Six-state clock model on the hcp lattice, with J₁, J₁′ and J₂

The infinite hcp lattice consists of the integer points (x, y, z) with x − y ≡ 0 mod 3 for even z and x − y ≡ 1 mod 3 for odd z, with metric R² = x² + xy + y² + 2z². Each site has an angle φ that is a multiple of 60°, and H = Σ 2J cos(φᵢ − φⱼ), counting each pair once, with couplings labelled by symmetry class.

class | R² | example | pairs per site
1 | 3 | (0,0,0) to (1,1,0), Δz = 0 | 3
1′ | 3 | (0,0,0) to (1,0,1), Δz = ±1 | 3
2 | 6 | (0,0,0) to (0,2,1) | 3

Bound the ground-state energy per site, E₀, for (J₁, J₁′, J₂) = (2, 2, −1), (3, 1, 1) and (2, −2, −1).

With spatial averages C = ⟨2cos(φᵢ − φⱼ)⟩, the energy per site is E = 3J₁C₁ + 3J₁′C₁′ + 3J₂C₂. An inequality that holds in every state of a small cluster can be averaged over all the cluster's symmetry images. That makes it a linear constraint on these moments in any configuration, periodic or not. Below, a, b, c, … are the values on a cluster's sites, in order, and brackets give the classes of their pairs. Each step adds a constraint that the last optimum violates, and minimizes E again. The steps were picked from a wider search, with the final certificate known.

For (2, 2, −1), E = 6C₁ + 6C₁′ − 3C₂. Term by term, E ≥ −30 at the moments (C₁, C₁′, C₂) = (−2, −2, 2).
On the equilateral triangle a (0,0,0), b (1,1,0), c (1,0,1) [ab in class 1; ac, bc in 1′], with [ab] for 2cos(a − b), 2[ab] + 3[ac] + 3[bc] ≥ −8 in all 6³ states, so L₁ = 4 + C₁ + 3C₁′ ≥ 0. It was −4 at the last optimum; now linear programming gives E ≥ −22 at (−2, −2/3, 2).
On the equilateral triangle a (0,0,0), b (1,1,0), c (−1,2,0) [all pairs in class 1], [ab] + [ac] + [bc] ≥ −3 in all 6³ states, so L₂ = 1 + C₁ ≥ 0. It was −1; now E ≥ −18 at (−1, −1, 2).
On the regular tetrahedron a (2,−1,0), b (0,0,0), c (1,1,0), d (1,0,1) [ab, ac, bc in 1; ad, bd, cd in 1′], 2[ab] + 2[ac] + 3[ad] + 2[bc] + 3[bd] + 3[cd] ≥ −10 in all 6⁴ states, so L₃ = 10 + 6C₁ + 9C₁′ ≥ 0. It was −5; now E ≥ −44/3 at (−1, −4/9, 2).
On (0,0,0), (1,1,0), (0,2,1) [ab in 1; bc in 1′; ac in 2], [ab] − 2[ac] − [bc] ≥ −4 in all 6³ states, so L₄ = 4 + C₁ − C₁′ − 2C₂ ≥ 0. It was −5/9; now E ≥ −14 at (−2/3, −2/3, 2).
The certificate is E + 14 = (4/5)L₃ + (6/5)L₄ + (3/5)(2 − C₂), in which no term is negative. From above, a search of periodic cells suggests φ = 300° where x + y ≡ 0 mod 2; otherwise φ = 120° (4-site cell). Per cell 2cos(φᵢ − φⱼ) sums to −8 over 12, −8 over 12 and 24 over 12 pairs, which matches the optimum, so E₀ = −14.
Relative to the ordering energy (a uniformly random configuration’s energy minus this one’s), 14, the gap went 114%, 57%, 29%, 4.8%, 0, and dropping one constraint reopens it to 29% (L₃) or 4.8% (L₄). For general couplings the multipliers are (J₁ + J₁′)/5 on L₃, (9J₁ − 6J₁′)/5 on L₄ and (12J₁′ − 18J₁ − 15J₂)/5 on (2 − C₂). Varying J₂ alone, the proof holds for J₂ ≤ −4/5.

For (3, 1, 1), E = 9C₁ + 3C₁′ + 3C₂. With L₁ to L₄, E ≥ −49/3 at (−1, −4/9, −2).
On the sites of L₄, [ab] + 2[ac] + [bc] ≥ −4 in all 6³ states, so L₅ = 4 + C₁ + C₁′ + 2C₂ ≥ 0. It was −13/9; now E ≥ −85/6 at (−1, −4/9, −23/18).
On the regular octahedron a (0,0,0), b (1,1,0), c (−1,2,0), d (1,0,1), e (−1,1,1), f (0,2,1), add these lines, whose means follow the arrows:
  [ab] + [ac] + [bc] + [de] + [df] + [ef] → 6C₁
  [ad] + [ae] + [bd] + [bf] + [ce] + [cf] → 6C₁′
  [af] + [be] + [cd] → 3C₂
Over 6⁶ states the least sum is −6, so L₆ = 2 + 2C₁ + 2C₁′ + C₂ ≥ 0. It was −13/6; now E ≥ −12 at (−1, 1, −2).
On the sites of L₃, 2[ab] + 2[ac] − [ad] + 2[bc] − [bd] − [cd] ≥ −6 in all 6⁴ states, so L₇ = 2 + 2C₁ − C₁′ ≥ 0. It was −1; now E ≥ −10 at (−2/3, 2/3, −2).
The certificate is E + 10 = (5/2)L₆ + 2L₇ + (1/2)(2 + C₂). Take φ = 300° where x + y + z ≡ 0 mod 2; otherwise φ = 120° (4-site cell). Per cell 2cos(φᵢ − φⱼ) sums to −8 over 12, 8 over 12 and −24 over 12 pairs, which matches the optimum, so E₀ = −10.
Relative to the ordering energy, 10, the gap went 63%, 42%, 20%, 0, and dropping one constraint reopens it to 42% (L₆) or 20% (L₇). The simpler choice of φ = 180° where z ≡ 1 mod 2; otherwise φ = 0° (2-site cell) has moments (2, −2, −2), so the certificate's nonzero term is L₇ = 8, and it lies 2·8 = 16 above the lower bound.

For (2, −2, −1), E = 6C₁ − 6C₁′ − 3C₂. With L₁ to L₇, E ≥ −15 at (0, 2, 1).
On the sites of L₁, 2[ab] − 3[ac] − 3[bc] ≥ −8 in all 6³ states, so L₈ = 4 + C₁ − 3C₁′ ≥ 0. It was −2; now E ≥ −66/5 at (−2/5, 6/5, 6/5).
On the sites of L₆, add:
  [ab] + [ac] + [bc] + [de] + [df] + [ef] → 6C₁
  −([ad] + [ae] + [bd] + [bf] + [ce] + [cf]) → −6C₁′
  −([af] + [be] + [cd]) → −3C₂
Over 6⁶ states the least sum is −6, so L₉ = 2 + 2C₁ − 2C₁′ − C₂ ≥ 0. It was −12/5; now E ≥ −6 at (−1, 0, 0).
The certificate is E + 6 = 3L₉. Take φ = 0° everywhere. Per cell 2cos(φᵢ − φⱼ) sums to 12 over 6, 12 over 6 and 12 over 6 pairs, and the moments are (2, 2, 2), so E₀ = −6.
Relative to the ordering energy, 6, the gap went 150%, 120%, 0, and dropping one constraint reopens it to 120% (L₉).

The searches whose results were kept took 0.1 s, with candidate clusters already listed.